Casimir bounds for Cr₃V as a centred triangle

Sites 1, 2, 4 are Cr³⁺ (s = 3/2); site 3 is V⁴⁺ (s = 1/2). H = Σ J Sᵢ·Sⱼ over 6 bonds (model values, cm⁻¹):
J = 20 on 1–3
J = 10 on 2–3, 3–4
J = 8 on 2–4
J = 4 on 1–2, 1–4
Bound E₀, the lowest of its 128 energies, by splitting H into solvable pieces.

Bounds are rounded outwards (lower ones down, upper ones up). Gaps come from the printed bounds.

If H is a sum of pieces, E₀ is at least the sum of their lowest eigenvalues. S(A) sums the spins on the sites A, so S(A)² = Σ s(s+1) + 2Σ Sᵢ·Sⱼ. Two such spins of sizes a and b, coupled to c (written a ⊗ b → c), have S(A)·S(B) = [c(c+1) − a(a+1) − b(b+1)]/2. Images are under (2 4).

Minimizing each bond, E₀ ≥ −2×4×(3/2)×(3/2 + 1) − 20×(1/2)×(3/2 + 1) − 2×10×(1/2)×(3/2 + 1) − 8×(3/2)×(3/2 + 1) = −110. That would need S₁·S(2,3,4) = −2×3.75 − 1.25 = −8.75, below its minimum −6.75.

A star is a site with some of its neighbours. A linear program shares the couplings among stars:
  4 S₂·S(1,4) ≥ −4×(3/2)×(3 + 1) = −24; likewise S₄·S(1,2)
  10 S₃·S(1,2) ≥ −10×(1/2)×(3 + 1) = −20; likewise S₃·S(1,4)
Pairs in several pieces get their full J: 2×10 = 20 on 1–3; 2×4 = 8 on 2–4 (and pairs equivalent by symmetry). So E₀ ≥ −2×24 − 2×20 = −88. No weights do better: ⟨Sᵢ·Sⱼ⟩ = −2.25 on 1–2, 1–4; −1.25 on 1–3; −0.75 on 2–3, 3–4; −3.75 on 2–4 obeys all such inequalities at this energy. But it makes S(1,2,3,4)² = 12 + 2×(−2×2.25 − 1.25 − 2×0.75 − 3.75) = −10, below its minimum 0.

Adding triangles and tetrahedra:
  2 S(1,2,3,4)² ≥ 0
  2 S(2,3,4)² ≥ 2×(1/2)×(3/2) = 1.5
  2 S₃·S(1,2) ≥ −2×(1/2)×(3 + 1) = −4; likewise S₃·S(1,4)
  12 S₁·S₃ ≥ −12×(1/2)×(3/2 + 1) = −15
Pairs in several pieces get their full J: 12 + 4 + 2×2 = 20 on 1–3; 2×4 + 2 = 10 on 2–3; 2×4 = 8 on 2–4 (and pairs equivalent by symmetry). Subtract the squares' s(s+1) terms, 10×3.75 + 4×0.75 = 40.5. So E₀ ≥ 1.5 − 2×4 − 15 − 40.5 = −62. Bicliques such as S(1,2)·S(3,4) gain nothing.

S(A)², S(B)² and S(A)·S(B) commute, so mixed pieces are solvable too, bonded or not:
  3 S₁·S(2,3,4) + 3.5 S(2,3,4)² is least at 3/2 ⊗ 1/2 → 1: 3×(−1.25) + 3.5×0.75 = −1.125
  3 S₃·S(1,2,4) + 0.5 S(1,2,4)² is least at 1/2 ⊗ 3/2 → 1: 3×(−1.25) + 0.5×3.75 = −1.875
  14 S₁·S₃ ≥ −14×(1/2)×(3/2 + 1) = −17.5
Pairs in several pieces get their full J: 3 + 1 = 4 on 1–2; 14 + 2×3 = 20 on 1–3; 7 + 3 = 10 on 2–3; 7 + 1 = 8 on 2–4. Subtract the squares' s(s+1) terms, 8.5×3.75 + 3.5×0.75 = 34.5. So E₀ ≥ −1.125 − 1.875 − 17.5 − 34.5 = −55.

Any state's mean energy bounds E₀ from above. A collinear state with 2, 3 down frustrates 1–4, 2–3 and gives −18 − 15 − 9 − 7.5 + 7.5 + 9 = −33. In a coupled state Sᵢ acts as gᵢS(A) (projection theorem), with g = 1 at first. Joining A to B adds the energy K times the product S(A)·S(B), where K = Σ J gᵢgⱼ over the bonds between them:
  S₁ with S₃, 3/2 ⊗ 1/2 → 1: product (2 − 3.75 − 0.75)/2 = −1.25, K = 20, energy −25.
  S₂ with S₄, 3/2 ⊗ 3/2 → 0: product (0 − 3.75 − 3.75)/2 = −3.75, K = 8, energy −30.
So E₀ ≤ −25 − 30 = −55, with S = 1 carried by S(1,3).

method | certified E₀ | relative gap to −55.000
6 bonds | ≥ −110.000 | 100%
+ 16 stars | ≥ −88.000 | 60%
+ 5 triangles and tetrahedra | ≥ −62.000 | 13%
+ 3 bicliques | ≥ −62.000 | 13%
3 pieces as above | ≥ −55.000 | 0
SDP, ⟨O†O⟩ ≥ 0 for O linear in the spins (4 moments, <0.1 s) | ≥ −63.594 | 16%
SDP, O quadratic (13 moments, <0.1 s) | ≥ −55.062 | 0.11%
collinear | ≤ −33.000 | 40%
coupled | ≤ −55.000 | 0

The bounds meet: E₀ = −55 cm⁻¹ exactly, and the coupled state minimizes every piece of the last split at once.